# What squares of pair operators can't prove: two N–H σ bonds and one lone pair of ammonia oxide

Ammonia oxide (H₃NO, SMILES [NH3+][O-]). Bond lengths in Å: N–H3, N–H4 1.04. We keep 6 electrons in 5 localized RHF/def2-SVP orbitals, and freeze the other 12. Filled in the mean field: 1 = σ(N–H4), 2 = σ(N–H3), 3 = p(O). Empty: 4 = σ*(N–H3), 5 = σ*(N–H4).

H = Σ h_pq E_pq + ½ Σ (pq|rs) (E_pq E_rs − δ_qr E_ps), where E_pq = a†_p↑ a_q↑ + a†_p↓ a_q↓. It is defined by these rounded integrals, in units of 5 millihartree, with h_pq = h_qp and (pq|rs) = (qp|rs) = (rs|pq). Any others are zero.
h11 = −641, h22 = −642, h33 = −471, h44 = −432, h55 = −431, h12 = −36, h14 = −7, h15 = −74, h23 = −14, h24 = −74, h25 = −7, h34 = −4
(11|11) = 155, (11|22) = 98, (11|33) = 61, (11|44) = 91, (11|55) = 134, (22|22) = 155, (22|33) = 62, (22|44) = 134, (22|55) = 91, (33|33) = 149, (33|44) = 60, (33|55) = 59, (44|44) = 129, (44|55) = 84, (55|55) = 129
(12|12) = 5, (14|14) = 4, (15|15) = 33, (23|23) = 1, (24|24) = 33, (25|25) = 4, (34|34) = 2, (45|45) = 3
(11|12) = 5, (11|14) = 1, (11|15) = 11, (11|23) = 1, (11|24) = 25, (11|25) = 5, (11|34) = 2, (22|12) = 5, (22|14) = 5, (22|15) = 25, (22|23) = −3, (22|24) = 11, (22|25) = 1, (22|34) = 6, (33|12) = −1, (33|14) = −2, (33|15) = 9, (33|23) = 3, (33|24) = 8, (33|25) = −2, (33|34) = −9, (33|45) = −3, (44|12) = 3, (44|14) = 4, (44|15) = 23, (44|23) = −3, (44|24) = 2, (44|34) = 6, (44|45) = −1, (55|12) = 3, (55|15) = 2, (55|23) = 1, (55|24) = 23, (55|25) = 4, (55|34) = 2, (55|45) = −1
(12|14) = 4, (12|15) = 2, (12|24) = 2, (12|25) = 4, (12|45) = 3, (14|23) = −1, (14|24) = −1, (14|25) = 3, (14|45) = 3, (15|24) = 12, (15|25) = −1, (15|34) = 1, (15|45) = −1, (23|24) = 2, (24|34) = −2, (24|45) = −1, (25|45) = 3

Proved bounds are rounded outwards, and gaps and percentages come from the printed numbers. Means, estimates and other approximate numbers below are rounded one at a time, so a list of them can miss its exact total in the last digit, and one that shows as zero may just be small.

A lower bound L on the lowest energy E of 6 electrons is proved by writing H − L as a sum of squares |A|² = A†A, plus terms that vanish for 6 electrons. Suppose that each A is a linear combination of annihilators and products of two annihilators, or is the adjoint of one. These are the D and Q conditions on the two-electron density matrix. How high can L be? It can't exceed the mean of H under any linear rule for taking means that gives 1 the mean 1, those vanishing terms the mean 0, and each such square a nonnegative mean, even if no state has those means. The aim is to build such a rule by hand, with as low an energy as possible, and then to find a square of another type that rules it out.

## How pairs couple

The mean-field determinant Φ = |22200⟩ has the energy −2·641 − 2·642 − 2·471 + 155 + 155 + 149 + 4·98 + 4·61 + 4·62 − 2·5 − 2·1 = −2177. Let P_pp = a_p↓ a_p↑ and P_pq = a_q↓ a_p↑ + a_p↓ a_q↑ remove singlet pairs, and let R_pq = (√2 a_q↑ a_p↑, a_q↓ a_p↑ + a_q↑ a_p↓, √2 a_q↓ a_p↓) remove a triplet pair. Write P12 for P_pq with p = 1 and q = 2, and so on. Each of these operators with p ≠ q is √2 times a normalized one.

H moves a normalized pair from the filled orbitals i, j to the empty orbitals a, b with the amplitude (ia|jb) + (ib|ja) for a singlet and (ia|jb) − (ib|ja) for a triplet, except that each doubly occupied orbital brings a factor 1/√2. Where that factor occurs once, we use 0.7, which keeps the numbers rational and just shrinks that excitation by 1%.

| singlet from | to 44 | to 45 | to 55 |
| --- | --- | --- | --- |
| 11 | 4 | 0 | 33 |
| 12 | −1.4 | 15 | −1.4 |
| 13 | 0 | 1 | 0 |
| 22 | 33 | 0 | 4 |
| 23 | −2.8 | 0 | 0 |
| 33 | 2 | 0 | 0 |

| triplet from | to 45 |
| --- | --- |
| 12 | −9 |
| 13 | −1 |
| 23 | 0 |

## A density matrix that no state has

In a real state, each excitation with the amplitude t has to be paid for with a probability t² of being excited. But pair operators can't tell whether several excitations share the same probability. Choose some filled orbitals and as many empty ones, and let Ω be Φ with all the electrons of the first moved into the second. Match the pairs in the first set one-to-one with those in the second, singlets with singlets and triplets with triplets, and let χ be the sum of those pair excitations of Φ, each with the sign that lowers the energy. Then take means with
ρ = (|Φ⟩⟨Φ| + t |χ⟩⟨Φ| + t |Φ⟩⟨χ| + t² |Ω⟩⟨Ω|)/(1 + t²).
With two or more orbitals in each set, this isn't a positive operator. But if A removes two electrons, with the vectors of coefficients x on the chosen filled pairs and y on the chosen empty ones, then |AΦ| ≥ |x|, |AΩ| ≥ |y| and |⟨Aχ|AΦ⟩| ≤ |x||y|. So the mean of |A|² is at least (|x| − t|y|)²/(1 + t²) ≥ 0. The same holds if A adds two, with x and y exchanged, and operators that add or remove one electron don't see χ at all. With v = −⟨χ|H|Φ⟩, which is the sum of the sizes of the matched amplitudes with each triplet counted three times, and Δ for the energy of Ω above Φ, the mean of H lies (2tv − t²Δ)/(1 + t²) below that in Φ. The best t makes this √(Δ²/4 + v²) − Δ/2. Of the choices that empty just one orbital, the table has only the main ones.

| emptied | filled | v for the best matching | Δ | lowering |
| --- | --- | --- | --- | --- |
| 1 | 5 | 33 | 360 | 3.00 |
| 2 | 4 | 33 | 358 | 3.02 |
| 12 | 45 | 33 + 15 + 33 + 3·9 = 108 | 718 | 15.89 |
| 13 | 45 | 33 + 1 + 2 + 3·1 = 39 | 736 | 2.06 |
| 23 | 45 | 33 | 738 | 1.47 |

The best choice has Ω = |00222⟩ and
χ = (−P55†P11 − 0.5 P45†P12 − P44†P22 + 0.5 R45†·R12) Φ.
The best t is the unrounded lowering divided by v, so take t = 0.15. The mean of H is then −2177 − 16.245/1.0225 ≤ −2192.88, and no proof from these squares can give a higher L.

For comparison, diagonalizing gives E ≈ −2184.24, and solving the semidefinite program shows that the best such proof gives L ≈ −2193.92 (both computed, not proved). So the true correlation energy is about 7.24, these squares allow 16.92, and ρ accounts for 89% of the difference.

## Looking for a square that it makes negative

The flaw in ρ is that one rare event, Ω, supports many excitations at once. An operator that undoes one electron's excitation can see that, because it meets every pair excitation that this electron is part of. So try squares of A + Σ c B, where A is E_ia, or the spin vector S_ia = ½ a_i† σ a_a with σ the Pauli matrices, and each B is an excitation E_bj or S_bj. Here i and j are among the orbitals that Ω empties, and a and b among those that it fills. Leaving out the factor 1/(1 + t²), the mean of |E_ia|² is 2t², from Ω, that of |E_bj|² is 2, from Φ, and that of E_ia†E_bj is t m, where m = ⟨χ|E_ai E_bj|Φ⟩. Different B have no cross terms. The best coefficients are therefore c = −t m/2, and leave (2 − Σ m²/2) t². For spin vectors, with m = ⟨χ|S_ai·S_bj|Φ⟩, each 2 becomes 1.5.

| A | m | lowest mean, divided by t² |
| --- | --- | --- |
| E15 | −2 with E51, −4 with E42 | −8.00 |
| E24 | −4 with E51, −2 with E42 | −8.00 |

The lowest mean is exactly zero for the other choices of A, which are E14, E25, S14, S15, S24 and S25.

So ρ fails the G condition. Take the square |E15 + 0.15 E51 + 0.3 E42|². Its values in Φ, between Φ and χ, and in Ω are 0.225, −1.5 and 2, so its mean is
(0.225 − 3 t + 2 t²)/(1 + t²) ≈ −0.18.
A square can't have a negative mean in any state, so no state, pure or mixed, has the one- and two-electron density matrices of ρ.

## What such squares add to the proof

A square can raise L only if it is negative under every rule that reaches L, and it stays useful in a tight proof only if it is nearly zero in the true ground state. These can pull apart, so beside each of the most negative ones, up to five in all, try the same operators with the coefficients that make it smallest in the ground state. The last column is the rise in the best L when that one square is allowed too (computed, not proved).

| operator to square | mean with ρ | mean in the ground state | rise in L |
| --- | --- | --- | --- |
| E15 + 0.15 E51 + 0.3 E42 | −0.176 | 0.141 | 1.05 |
| E15 + 0.09 E51 + 0.04 E42 | −0.037 | 0.001 | 2.97 |
| E24 + 0.3 E51 + 0.15 E42 | −0.176 | 0.141 | 1.04 |
| E24 + 0.04 E51 + 0.09 E42 | −0.037 | 0.001 | 3.28 |

## Result

It is proved that squares of pair operators alone can't give a bound above −2192.88 for this Hamiltonian, which is about 43 millihartree below the computed E. With all the squares in the last table they would give about −2187.98, and with every square of a one-electron operator (the full G condition) about −2184.42.

# The same method for 8 electrons in 6 orbitals of the acetaldehyde enolate

The acetaldehyde enolate (C₂H₃O⁻, SMILES C=C[O-], with its heavy atoms numbered from the left). It lies in the xy plane. Bond lengths in Å: C2–O 1.26; C2–H6 1.14. We keep 8 electrons in 6 localized RHF/cc-pVDZ orbitals, and freeze the other 16. Filled in the mean field: 1 = σ(C2–O), 2 = p(O), 3 = πz(C2–O), 4 = σ(C2–H6). Empty: 5 = σ*(C2–H6), 6 = σ*(C2–O). Only the repulsion integrals that round to at least 10 millihartree in size are kept, and the mean field of the others is included in h.

H = Σ h_pq E_pq + ½ Σ (pq|rs) (E_pq E_rs − δ_qr E_ps), where E_pq = a†_p↑ a_q↑ + a†_p↓ a_q↓. It is defined by these rounded integrals, in millihartree, with h_pq = h_qp and (pq|rs) = (qp|rs) = (rs|pq). Any others are zero.
h11 = −4944, h22 = −3943, h33 = −3878, h44 = −3094, h55 = −2448, h66 = −3349, h12 = 44, h14 = −119, h15 = 27, h16 = 456, h24 = 182, h25 = −194, h45 = −423, h46 = −174, h56 = −110
(11|11) = 887, (11|22) = 649, (11|33) = 638, (11|44) = 394, (11|55) = 445, (11|66) = 758, (22|22) = 725, (22|33) = 618, (22|44) = 297, (22|55) = 334, (22|66) = 589, (33|33) = 647, (33|44) = 308, (33|55) = 341, (33|66) = 581, (44|44) = 678, (44|55) = 618, (44|66) = 412, (55|55) = 619, (55|66) = 462, (66|66) = 710
(12|12) = 68, (13|13) = 73, (14|14) = 10, (15|15) = 16, (16|16) = 178, (23|23) = 31, (25|25) = 25, (26|26) = 31, (36|36) = 31, (45|45) = 151, (46|46) = 19, (56|56) = 28
(11|15) = −16, (11|16) = −89, (11|24) = −30, (11|25) = 33, (11|45) = 105, (11|46) = 36, (22|15) = −15, (22|16) = −152, (22|24) = −17, (22|25) = 81, (22|45) = 51, (22|46) = 29, (22|56) = 11, (33|15) = −12, (33|16) = −122, (33|24) = −17, (33|25) = 57, (33|45) = 61, (33|46) = 28, (33|56) = 10, (44|12) = −23, (44|14) = 15, (44|15) = 27, (44|16) = 69, (44|25) = −44, (44|56) = 16, (55|12) = −14, (55|14) = 11, (55|15) = 18, (55|16) = 73, (55|25) = −38, (55|45) = 29, (66|15) = −14, (66|16) = −55, (66|24) = −24, (66|25) = 28, (66|45) = 112, (66|46) = 24
(12|14) = −12, (12|26) = −32, (12|56) = −23, (13|36) = −21, (14|15) = 10, (14|16) = 12, (14|45) = 11, (14|46) = 11, (14|56) = 12, (15|46) = 10, (15|56) = 16, (16|25) = −47, (16|45) = 34, (16|56) = −12, (24|45) = −21, (45|56) = −11, (46|56) = 17

A lower bound L on the lowest energy E of 8 electrons is proved by writing H − L as a sum of squares |A|² = A†A, plus terms that vanish for 8 electrons. Suppose that each A is a linear combination of annihilators and products of two annihilators, or is the adjoint of one.

## How pairs couple

The mean-field determinant Φ = |222200⟩ has the energy −2·4944 − 2·3943 − 2·3878 − 2·3094 + 887 + 725 + 647 + 678 + 4·649 + 4·638 + 4·394 + 4·618 + 4·297 + 4·308 − 2·68 − 2·73 − 2·10 − 2·31 = −17529.

| singlet from | to 55 | to 56 | to 66 |
| --- | --- | --- | --- |
| 11 | 16 | 0 | 178 |
| 12 | 0 | −47 | 0 |
| 13 | 0 | 0 | 0 |
| 14 | 0 | 44 | 0 |
| 22 | 25 | 0 | 31 |
| 23 | 0 | 0 | 0 |
| 24 | 0 | 0 | 0 |
| 33 | 0 | 0 | 31 |
| 34 | 0 | 0 | 0 |
| 44 | 151 | 0 | 19 |

| triplet from | to 56 |
| --- | --- |
| 12 | 47 |
| 13 | 0 |
| 14 | −24 |
| 23 | 0 |
| 24 | 0 |
| 34 | 0 |

## A density matrix that no state has

Of the choices that empty just one orbital, the table has only the main ones.

| emptied | filled | v for the best matching | Δ | lowering |
| --- | --- | --- | --- | --- |
| 1 | 6 | 178 | 2757 | 11.4 |
| 4 | 5 | 151 | 1655 | 13.7 |
| 12 | 56 | 178 + 47 + 25 + 3·47 = 391 | 5075 | 29.9 |
| 13 | 56 | 178 | 4933 | 6.4 |
| 14 | 56 | 178 + 44 + 151 + 3·24 = 445 | 4402 | 44.5 |
| 23 | 56 | 25 + 31 = 56 | 4305 | 0.7 |
| 24 | 56 | 31 + 151 = 182 | 3402 | 9.7 |
| 34 | 56 | 31 + 151 = 182 | 3358 | 9.8 |

The best choice has Ω = |022022⟩ and
χ = (−P66†P11 − 0.5 P56†P14 − P55†P44 + 0.5 R56†·R14) Φ.
The best t is the unrounded lowering divided by v, so take t = 0.1. The mean of H is then −17529 − 44.98/1.01 ≤ −17573.5, and no proof from these squares can give a higher L.

For comparison, diagonalizing gives E ≈ −17560.3, and solving the semidefinite program shows that the best such proof gives L ≈ −17598.9 (both computed, not proved). So the true correlation energy is about 31.3, these squares allow 69.9, and ρ accounts for 34% of the difference.

## Looking for a square that it makes negative

| A | m | lowest mean, divided by t² |
| --- | --- | --- |
| E16 | −2 with E61, −4 with E54 | −8.00 |
| E45 | −4 with E61, −2 with E54 | −8.00 |

The lowest mean is exactly zero for the other choices of A, which are E15, E46, S15, S16, S45 and S46.

So ρ fails the G condition. Take the square |E16 + 0.1 E61 + 0.2 E54|². Its values in Φ, between Φ and χ, and in Ω are 0.1, −1 and 2, so its mean is
(0.1 − 2 t + 2 t²)/(1 + t²) ≈ −0.079.
A square can't have a negative mean in any state, so no state, pure or mixed, has the one- and two-electron density matrices of ρ.

## What such squares add to the proof

The last column is the rise in the best L when that one square is allowed too (computed, not proved).

| operator to square | mean with ρ | mean in the ground state | rise in L |
| --- | --- | --- | --- |
| E16 + 0.1 E61 + 0.2 E54 | −0.079 | 0.071 | 0.0 |
| E16 + 0.06 E61 + 0.02 E54 | −0.012 | 0.003 | 3.0 |
| E45 + 0.2 E61 + 0.1 E54 | −0.079 | 0.066 | 0.2 |
| E45 + 0.02 E61 + 0.09 E54 | −0.015 | 0.000 | 8.5 |

## Result

It is proved that squares of pair operators alone can't give a bound above −17573.5 for this Hamiltonian, which is about 13 millihartree below the computed E. With all the squares in the last table they would give about −17588.3, and with every square of a one-electron operator (the full G condition) about −17561.3.

# The same method for 8 electrons in 6 orbitals of the acetaldehyde enolate with its C2–H6 bond stretched to 2.35 Å

The acetaldehyde enolate (C₂H₃O⁻, SMILES C=C[O-], with its heavy atoms numbered from the left), with its C2–H6 bond stretched from 1.14 to 2.35 Å. It lies in the xy plane. Bond lengths in Å: C2–O 1.26. We keep 8 electrons in 6 localized RHF/cc-pVDZ orbitals, and freeze the other 16. Filled in the mean field: 1 = σ(C2–O), 2 = π(C2–O), 3 = pz(O), 4 = σ(C2–H6). Empty: 5 = σ*(O–C2–H6), 6 = σ*(C2–O). Only the repulsion integrals that round to at least 20 millihartree in size are kept, and the mean field of the others is included in h.

H = Σ h_pq E_pq + ½ Σ (pq|rs) (E_pq E_rs − δ_qr E_ps), where E_pq = a†_p↑ a_q↑ + a†_p↓ a_q↓. It is defined by these rounded integrals, in millihartree, with h_pq = h_qp and (pq|rs) = (qp|rs) = (rs|pq). Any others are zero.
h11 = −4757, h22 = −3767, h33 = −3802, h44 = −1896, h55 = −2666, h66 = −3185, h12 = −21, h14 = 78, h15 = −96, h16 = 484, h24 = 65, h25 = −414, h26 = −79, h45 = −392, h46 = −307, h56 = 21
(11|11) = 884, (11|22) = 638, (11|33) = 648, (11|44) = 242, (11|55) = 514, (11|66) = 737, (22|22) = 634, (22|33) = 598, (22|44) = 225, (22|55) = 440, (22|66) = 580, (33|33) = 688, (33|44) = 207, (33|55) = 408, (33|66) = 584, (44|44) = 442, (44|55) = 324, (44|66) = 262, (55|55) = 509, (55|66) = 502, (66|66) = 690
(12|12) = 76, (13|13) = 73, (15|15) = 33, (16|16) = 165, (23|23) = 30, (25|25) = 98, (26|26) = 46, (36|36) = 31, (45|45) = 81, (46|46) = 20, (56|56) = 44
(11|14) = −31, (11|16) = −87, (11|25) = 64, (11|45) = 97, (11|46) = 63, (11|56) = −70, (22|12) = 21, (22|15) = 32, (22|16) = −104, (22|25) = 116, (22|26) = 30, (22|45) = 76, (22|46) = 53, (22|56) = −30, (33|14) = −22, (33|15) = 30, (33|16) = −130, (33|25) = 118, (33|26) = 37, (33|45) = 67, (33|46) = 52, (33|56) = −41, (44|16) = 24, (44|25) = −44, (44|26) = −23, (44|45) = −62, (44|46) = −29, (44|56) = 35, (55|16) = 32, (55|24) = −27, (55|25) = −29, (55|26) = −20, (55|45) = 75, (55|46) = 25, (55|56) = −20, (66|12) = −24, (66|16) = −56, (66|25) = 40, (66|45) = 94, (66|46) = 62, (66|56) = −35
(12|16) = −20, (12|25) = 28, (12|56) = −35, (13|36) = −24, (15|16) = −39, (15|25) = 27, (16|24) = −28, (16|25) = −92, (16|26) = −44, (24|25) = 27, (24|45) = −22, (25|26) = 31, (45|46) = 32

A lower bound L on the lowest energy E of 8 electrons is proved by writing H − L as a sum of squares |A|² = A†A, plus terms that vanish for 8 electrons. Suppose that each A is a linear combination of annihilators and products of two annihilators, or is the adjoint of one.

## How pairs couple

The mean-field determinant Φ = |222200⟩ has the energy −2·4757 − 2·3767 − 2·3802 − 2·1896 + 884 + 634 + 688 + 442 + 4·638 + 4·648 + 4·242 + 4·598 + 4·225 + 4·207 − 2·76 − 2·73 − 2·30 = −15922.

| singlet from | to 55 | to 56 | to 66 |
| --- | --- | --- | --- |
| 11 | 33 | −54.6 | 165 |
| 12 | 37.8 | −92 | −61.6 |
| 13 | 0 | 0 | 0 |
| 14 | 0 | 0 | 0 |
| 22 | 98 | 43.4 | 46 |
| 23 | 0 | 0 | 0 |
| 24 | 0 | 0 | 0 |
| 33 | 0 | 0 | 31 |
| 34 | 0 | 0 | 0 |
| 44 | 81 | 44.8 | 20 |

| triplet from | to 56 |
| --- | --- |
| 12 | 92 |
| 13 | 0 |
| 14 | 0 |
| 23 | 0 |
| 24 | 0 |
| 34 | 0 |

## A density matrix that no state has

Of the choices that empty just one orbital, the table has only the main ones.

| emptied | filled | v for the best matching | Δ | lowering |
| --- | --- | --- | --- | --- |
| 1 | 6 | 165 | 2646 | 10.2 |
| 2 | 5 | 98 | 1201 | 7.9 |
| 4 | 5 | 81 | 1017 | 6.4 |
| 12 | 56 | 165 + 92 + 98 + 3·92 = 631 | 3949 | 98.4 |
| 13 | 56 | 165 | 3923 | 6.9 |
| 14 | 56 | 165 + 81 = 246 | 3553 | 17.0 |
| 23 | 56 | 98 + 31 = 129 | 3077 | 5.4 |
| 24 | 56 | 98 + 44.8 = 142.8 | 2753 | 7.4 |
| 34 | 56 | 31 + 81 = 112 | 2609 | 4.8 |

The best choice has Ω = |002222⟩ and
χ = (−P66†P11 + 0.5 P56†P12 − P55†P22 − 0.5 R56†·R12) Φ.
The best t is the unrounded lowering divided by v, so take t = 0.16. The mean of H is then −15922 − 100.8256/1.0256 ≤ −16020.3, and no proof from these squares can give a higher L.

For comparison, diagonalizing gives E ≈ −15975.8, and solving the semidefinite program shows that the best such proof gives L ≈ −16064.5 (both computed, not proved). So the true correlation energy is about 53.8, these squares allow 142.5, and ρ accounts for 50% of the difference.

## Looking for a square that it makes negative

| A | m | lowest mean, divided by t² |
| --- | --- | --- |
| E16 | −2 with E61, 4 with E52 | −8.00 |
| E25 | 4 with E61, −2 with E52 | −8.00 |

The lowest mean is exactly zero for the other choices of A, which are E15, E26, S15, S16, S25 and S26.

So ρ fails the G condition. Take the square |E16 + 0.16 E61 − 0.32 E52|². Its values in Φ, between Φ and χ, and in Ω are 0.256, −1.6 and 2, so its mean is
(0.256 − 3.2 t + 2 t²)/(1 + t²) ≈ −0.20.
A square can't have a negative mean in any state, so no state, pure or mixed, has the one- and two-electron density matrices of ρ.

## What such squares add to the proof

The last column is the rise in the best L when that one square is allowed too (computed, not proved).

| operator to square | mean with ρ | mean in the ground state | rise in L |
| --- | --- | --- | --- |
| E16 + 0.16 E61 − 0.32 E52 | −0.200 | 0.137 | 23.7 |
| E16 + 0.05 E61 − 0.08 E52 | −0.064 | 0.003 | 21.6 |
| E25 − 0.32 E61 + 0.16 E52 | −0.200 | 0.135 | 11.4 |
| E25 − 0.08 E61 + 0.09 E52 | −0.078 | 0.010 | 0.5 |

## Result

It is proved that squares of pair operators alone can't give a bound above −16020.3 for this Hamiltonian, which is about 45 millihartree below the computed E. With all the squares in the last table they would give about −16034.6, and with every square of a one-electron operator (the full G condition) about −15977.7.

# The same method for 8 electrons in 6 orbitals of the acetaldehyde enolate with its C2–H6 bond stretched to 2.90 Å

The acetaldehyde enolate (C₂H₃O⁻, SMILES C=C[O-], with its heavy atoms numbered from the left), with its C2–H6 bond stretched from 1.14 to 2.90 Å. It lies in the xy plane. Bond lengths in Å: C2–O 1.26. We keep 8 electrons in 6 localized RHF/cc-pVDZ orbitals, and freeze the other 16. Filled in the mean field: 1 = σ(C2–O), 2 = π(C2–O), 3 = pz(O), 4 = s(H6). Empty: 5 = σ*(O–C2–H6), 6 = σ*(C2–O). Only the repulsion integrals that round to at least 20 millihartree in size are kept, and the mean field of the others is included in h.

H = Σ h_pq E_pq + ½ Σ (pq|rs) (E_pq E_rs − δ_qr E_ps), where E_pq = a†_p↑ a_q↑ + a†_p↓ a_q↓. It is defined by these rounded integrals, in millihartree, with h_pq = h_qp and (pq|rs) = (qp|rs) = (rs|pq). Any others are zero.
h11 = −4712, h22 = −3688, h33 = −3782, h44 = −1623, h55 = −2778, h66 = −3085, h12 = −62, h14 = 80, h15 = −54, h16 = 524, h24 = −5, h25 = 435, h26 = 19, h45 = 429, h46 = −87, h56 = 144
(11|11) = 886, (11|22) = 634, (11|33) = 653, (11|44) = 198, (11|55) = 517, (11|66) = 756, (22|22) = 610, (22|33) = 588, (22|44) = 192, (22|55) = 468, (22|66) = 579, (33|33) = 700, (33|44) = 175, (33|55) = 427, (33|66) = 592, (44|44) = 435, (44|55) = 266, (44|66) = 201, (55|55) = 506, (55|66) = 516, (66|66) = 708
(12|12) = 77, (13|13) = 73, (15|15) = 25, (16|16) = 174, (23|23) = 29, (25|25) = 133, (26|26) = 32, (36|36) = 32, (45|45) = 68, (56|56) = 41
(11|14) = −28, (11|15) = 25, (11|16) = −86, (11|25) = −63, (11|26) = −21, (11|45) = −102, (11|46) = 21, (22|12) = 20, (22|16) = −95, (22|25) = −109, (22|45) = −89, (22|56) = −23, (33|12) = 21, (33|14) = −20, (33|16) = −137, (33|24) = 23, (33|25) = −134, (33|45) = −79, (33|46) = 22, (33|56) = −28, (44|25) = 34, (44|45) = 78, (55|25) = 30, (55|45) = −79, (66|14) = −21, (66|16) = −51, (66|25) = −40, (66|45) = −103
(12|16) = −23, (12|25) = −29, (12|56) = 39, (13|36) = −26, (15|26) = 23, (16|24) = −27, (16|25) = 112, (16|56) = 23, (24|25) = −34

A lower bound L on the lowest energy E of 8 electrons is proved by writing H − L as a sum of squares |A|² = A†A, plus terms that vanish for 8 electrons. Suppose that each A is a linear combination of annihilators and products of two annihilators, or is the adjoint of one.

## How pairs couple

The mean-field determinant Φ = |222200⟩ has the energy −2·4712 − 2·3688 − 2·3782 − 2·1623 + 886 + 610 + 700 + 435 + 4·634 + 4·653 + 4·198 + 4·588 + 4·192 + 4·175 − 2·77 − 2·73 − 2·29 = −15577.

| singlet from | to 55 | to 56 | to 66 |
| --- | --- | --- | --- |
| 11 | 25 | 0 | 174 |
| 12 | 0 | 135 | 0 |
| 13 | 0 | 0 | 0 |
| 14 | 0 | 0 | 0 |
| 22 | 133 | 0 | 32 |
| 23 | 0 | 0 | 0 |
| 24 | 0 | 0 | 0 |
| 33 | 0 | 0 | 32 |
| 34 | 0 | 0 | 0 |
| 44 | 68 | 0 | 0 |

| triplet from | to 56 |
| --- | --- |
| 12 | −89 |
| 13 | 0 |
| 14 | 0 |
| 23 | 0 |
| 24 | 0 |
| 34 | 0 |

## A density matrix that no state has

Of the choices that empty just one orbital, the table has only the main ones.

| emptied | filled | v for the best matching | Δ | lowering |
| --- | --- | --- | --- | --- |
| 1 | 6 | 174 | 2796 | 10.8 |
| 2 | 5 | 133 | 926 | 18.7 |
| 12 | 56 | 174 + 135 + 133 + 3·89 = 709 | 3816 | 127.5 |
| 13 | 56 | 174 | 3828 | 7.9 |
| 14 | 56 | 174 + 68 = 242 | 3581 | 16.3 |
| 23 | 56 | 133 + 32 = 165 | 2916 | 9.3 |
| 24 | 56 | 133 | 2817 | 6.3 |
| 34 | 56 | 32 + 68 = 100 | 2677 | 3.7 |

The best choice has Ω = |002222⟩ and
χ = (−P66†P11 − 0.5 P56†P12 − P55†P22 + 0.5 R56†·R12) Φ.
The best t is the unrounded lowering divided by v, so take t = 0.18. The mean of H is then −15577 − 131.6016/1.0324 ≤ −15704.4, and no proof from these squares can give a higher L.

For comparison, diagonalizing gives E ≈ −15631.6, and solving the semidefinite program shows that the best such proof gives L ≈ −15723.3 (both computed, not proved). So the true correlation energy is about 54.6, these squares allow 146.3, and ρ accounts for 79% of the difference.

## Looking for a square that it makes negative

| A | m | lowest mean, divided by t² |
| --- | --- | --- |
| E16 | −2 with E61, −4 with E52 | −8.00 |
| E25 | −4 with E61, −2 with E52 | −8.00 |

The lowest mean is exactly zero for the other choices of A, which are E15, E26, S15, S16, S25 and S26.

So ρ fails the G condition. Take the square |E16 + 0.18 E61 + 0.36 E52|². Its values in Φ, between Φ and χ, and in Ω are 0.324, −1.8 and 2, so its mean is
(0.324 − 3.6 t + 2 t²)/(1 + t²) ≈ −0.25.
A square can't have a negative mean in any state, so no state, pure or mixed, has the one- and two-electron density matrices of ρ.

## What such squares add to the proof

The last column is the rise in the best L when that one square is allowed too (computed, not proved).

| operator to square | mean with ρ | mean in the ground state | rise in L |
| --- | --- | --- | --- |
| E16 + 0.18 E61 + 0.36 E52 | −0.251 | 0.184 | 24.7 |
| E16 + 0.05 E61 + 0.08 E52 | −0.066 | 0.002 | 25.7 |
| E25 + 0.36 E61 + 0.18 E52 | −0.251 | 0.172 | 14.6 |
| E25 + 0.08 E61 + 0.14 E52 | −0.096 | 0.012 | 3.2 |

## Result

It is proved that squares of pair operators alone can't give a bound above −15704.4 for this Hamiltonian, which is about 73 millihartree below the computed E. With all the squares in the last table they would give about −15687.8, and with every square of a one-electron operator (the full G condition) about −15633.8.